Bounds on the magnetization curve of the spin-1 Heisenberg antiferromagnet on a bond-depleted triangular lattice, J = (1, 1, 1, 1)

Spins 1 sit on an infinite triangular lattice with 2/9 of its bonds removed. Its 2D cell has nine sites (A, B1 to B6, C1, C2), and C2(1,0) is C2 shifted by (1,0) cells. Each cell's 21 bonds form four symmetry classes:
class 1, J₁ = 1: B1–C2(1,0), B2–C1, B3–C2(0,1), B4–C1(0,−1), B5–C1(−1,0), B6–C2 (making three-arm stars)
class 2, J₂ = 1: B1–B5(1,−1), B2–B6(1,0), B3–B4(0,1) (making dimers)
class 3, J₃ = 1: A–B1, A–B2, A–B3, A–B4, A–B5, A–B6 (making six-arm stars)
class 4, J₄ = 1: B1–B2, B1–B4, B2–B3, B3–B5, B4–B6, B5–B6 (making hexagons)
H = Σ J Sᵢ·Sⱼ − h Σ Sᶻᵢ counts each bond once, with ħ = 1. Bound the ground-state energy per site e at every h ≥ 0, and the field h* at which all spins become polarized.

Decimal bounds and ranges are rounded outwards (lower ends down, upper ends up), the cone's coefficient of sin²θ up and its highest h down. Gaps and the trial energy's size come from the rounded bounds.

Let c₁, c₂, c₃, c₄ be the mean of ⟨S·S⟩ over each class, and m that of ⟨Sᶻ⟩, which by site letter is m = (1/9)m(A) + (2/3)m(B) + (2/9)m(C). Then e = (2/3)c₁ + (1/3)c₂ + (2/3)c₃ + (2/3)c₄ − hm. A piece with total spin T has Tᶻ ≤ T, so any rising line under its levels, plotted against T, is an operator inequality in Tᶻ. Averaged over the piece's symmetry copies, it holds for these means in any state. S₁, S₂, … are a piece's spins as listed, and a sum of spins shares its letter with its quantum number.

The bond B1–C2(1,0) has levels −2, −1, 1 at T = 0, 1, 2, so c₁ ≥ max[−2, m(B) + m(C) − 2, 2m(B) + 2m(C) − 3].
The bond B1–B5(1,−1) likewise gives c₂ ≥ max[−2, 2m(B) − 2, 4m(B) − 3].
The bond A–B1 likewise gives c₃ ≥ max[−2, m(A) + m(B) − 2, 2m(A) + 2m(B) − 3].
The bond B1–B2 likewise gives c₄ ≥ max[−2, 2m(B) − 2, 4m(B) − 3].
(a) On the triangle {A, B1, B2}, T = S₁+S₂+S₃ gives S₁·S₂ + S₁·S₃ + S₂·S₃ = (1/2)T(T+1) − 3. Its lowest level for each T is −3, −2, 0, 3 at T = 0, 1, 2, 3, and Tᶻ averages to m(A) + 2m(B). So
  2c₃ + c₄ ≥ max[−3, m(A) + 2m(B) − 3, 2m(A) + 4m(B) − 4, 3m(A) + 6m(B) − 6].
(b) On the square {B1, B6(1,0), B2, C2(1,0)} (opposite corners first), K = S₁+S₂, L = S₃+S₄ and T = K+L give K·L = (1/2)T(T+1) − (1/2)L(L+1) − (1/2)K(K+1). Its lowest level for each T is −6, −5, −3, 0, 4 at T = 0, 1, 2, 3, 4, and Tᶻ averages to 3m(B) + m(C). So
  2c₁ + c₂ + c₄ ≥ max[−6, 3m(B) + m(C) − 6, 6m(B) + 2m(C) − 7, 9m(B) + 3m(C) − 9, 12m(B) + 4m(C) − 12].
(c) On the 5-site piece {B1, B5(1,−1), A, B2, B4}, K = S₄+S₅, L = S₃+K, M = S₂+L and T = S₁+M give 2S₁·M + S₃·K = T(T+1) − M(M+1) + (1/2)L(L+1) − (1/2)K(K+1) − 3. Its lowest level for each T is −7, −9, −9, −8, 0, 10 at T = 0, 1, 2, 3, 4, 5, and Tᶻ averages to m(A) + 4m(B). So
  2c₂ + 4c₃ + 4c₄ ≥ max[−9, m(A) + 4m(B) − 11, 8m(A) + 32m(B) − 32, 10m(A) + 40m(B) − 40].
(d) On the three-arm star {C1, B2, B4(0,1), B5(1,0)}, K = S₂+S₃+S₄ and T = S₁+K give S₁·K = (1/2)T(T+1) − (1/2)K(K+1) − 1. Its lowest level for each T is −2, −3, −4, −1, 3 at T = 0, 1, 2, 3, 4, and Tᶻ averages to 3m(B) + m(C). So
  3c₁ ≥ max[−4, 9m(B) + 3m(C) − 10, 12m(B) + 4m(C) − 13].

Minimizing e under these, with c₁ ≤ 1, c₂ ≤ 1, c₃ ≤ 1, c₄ ≤ 1, |m(A)| ≤ 1, |m(B)| ≤ 1 and |m(C)| ≤ 1, gives a broken line:
h | optimal c₁, c₂, c₃, c₄ | optimal m(A), m(B), m(C) | e ≥
0 to 2 | −4/3, −2/3, −1/4, −5/3 | 1/2, 1/6, 1/2 | −43/18 − (5/18)h
2 to 3 | −5/4, −3/4, −1/8, −7/4 | 3/4, 1/8, 5/8 | −7/3 − (11/36)h
3 to 4 | −1, −3/4, −1/8, −7/4 | 3/4, 1/8, 7/8 | −13/6 − (13/36)h
4 to 9/2 | −1/2, −1, −1/4, −3/2 | 1/2, 1/4, 1 | −11/6 − (4/9)h
9/2 to 6 | −1/4, −7/6, −1/3, −4/3 | 1/3, 1/3, 1 | −5/3 − (13/27)h
6 to 13/2 | −1/6, −4/3, 1/3, −4/3 | 1, 1/3, 1 | −11/9 − (5/9)h
13/2 to 27/4 | 1/4, −1, 1/2, −1 | 1, 1/2, 1 | −1/2 − (2/3)h
27/4 to 9 | 1/3, −1/3, 1/6, −1/3 | 2/3, 2/3, 1 | −(20/27)h
above 9 | 1, 1, 1, 1 | 1, 1, 1 | 7/3 − h
As e is concave in h, and its slope is at least −1, only the corners need proof, each by a positive combination of the inequalities. For example:
  h = 0: e = (1/3)(c₂ + 2c₃ + 2c₄) + (2/3)c₁ ≥ −3/2 − 8/9 = −43/18
  h = 9/2: e = (1/3)(−m(C)) + (1/6)(2c₃ + c₄ − m(A) − 2m(B)) + (1/6)(2c₃ + c₄ − 2m(A) − 4m(B)) + (1/3)(2c₁ + c₂ + c₄ − 6m(B) − 2m(C)) ≥ −1/3 − 1/2 − 2/3 − 7/3 = −23/6
  h = 9: e = (2/3)(−m(C)) + (2/3)(c₁ − 2m(B) − 2m(C)) + (1/3)(c₂ − 4m(B)) + (1/3)(c₄ − 4m(B)) + (1/3)(2c₃ + c₄ − 3m(A) − 6m(B)) ≥ −2/3 − 2 − 1 − 1 − 2 = −20/3

Trial states give upper bounds. In the cone state the spins have azimuth 0° at A, 105° at B1, 270° at B2, 105° at B3, 270° at B4, 270° at B5, 105° at B6, 90° at C1, 285° at C2 in every cell, and one polar angle θ. So e ≤ −1.7188 sin²θ + (7/3) cos²θ − h cos θ, which is least at cos θ ≈ 0.1234 h, up to 1.
State 1 has all spins up: c₁ = 1, c₂ = 1, c₃ = 1, c₄ = 1 and m = 1, so e ≤ 7/3 − h.

The pieces are added one at a time below. Gaps are relative to 1.718, the size of the trial energy at h = 0. The last column is what the inequalities allow once e is at most the trial energy, before that is rounded.
h | e ≥ from bonds | with (a) | with (b) | with (c) | with (d) | e ≤ | gap | m over its saturated value
0 | −4.667 | −3.667 | −3.000 | −2.834 | −2.389 | −1.718 (cone) | 39% | ≤ 0.47
2 | −4.667 | −3.667 | −3.149 | −2.945 | −2.945 | −1.965 (cone) | 57% | ≤ 0.64
4 | −4.889 | −4.000 | −3.667 | −3.612 | −3.612 | −2.705 (cone) | 53% | 0.07 to 0.80
6 | −5.334 | −4.667 | −4.556 | −4.556 | −4.556 | −3.939 (cone) | 36% | 0.25 to 0.91
8 | −6.556 | −6.000 | −5.926 | −5.926 | −5.926 | −5.667 (cone) | 15% | 0.55 to 1.00

Above h = 9 the lower bound equals the polarized state's energy, so h* ≤ 9. The cone is lower than that state up to h = 8.104. Small tilts εu, with u = 0, 2, −2, 2, −2, −2, 2, 1, −1 on A, B1, B2, B3, B4, B5, B6, C1, C2, do better. As Σ(uᵢ − uⱼ)² is 54, 48, 24 and 96 by class, they change a cell's energy by ε²/2 times hΣSᵢuᵢ² − ΣJSᵢSⱼ(uᵢ − uⱼ)² = 26h − 222, which is negative for h < 111/13. So 8.538 ≤ h* ≤ 9.000.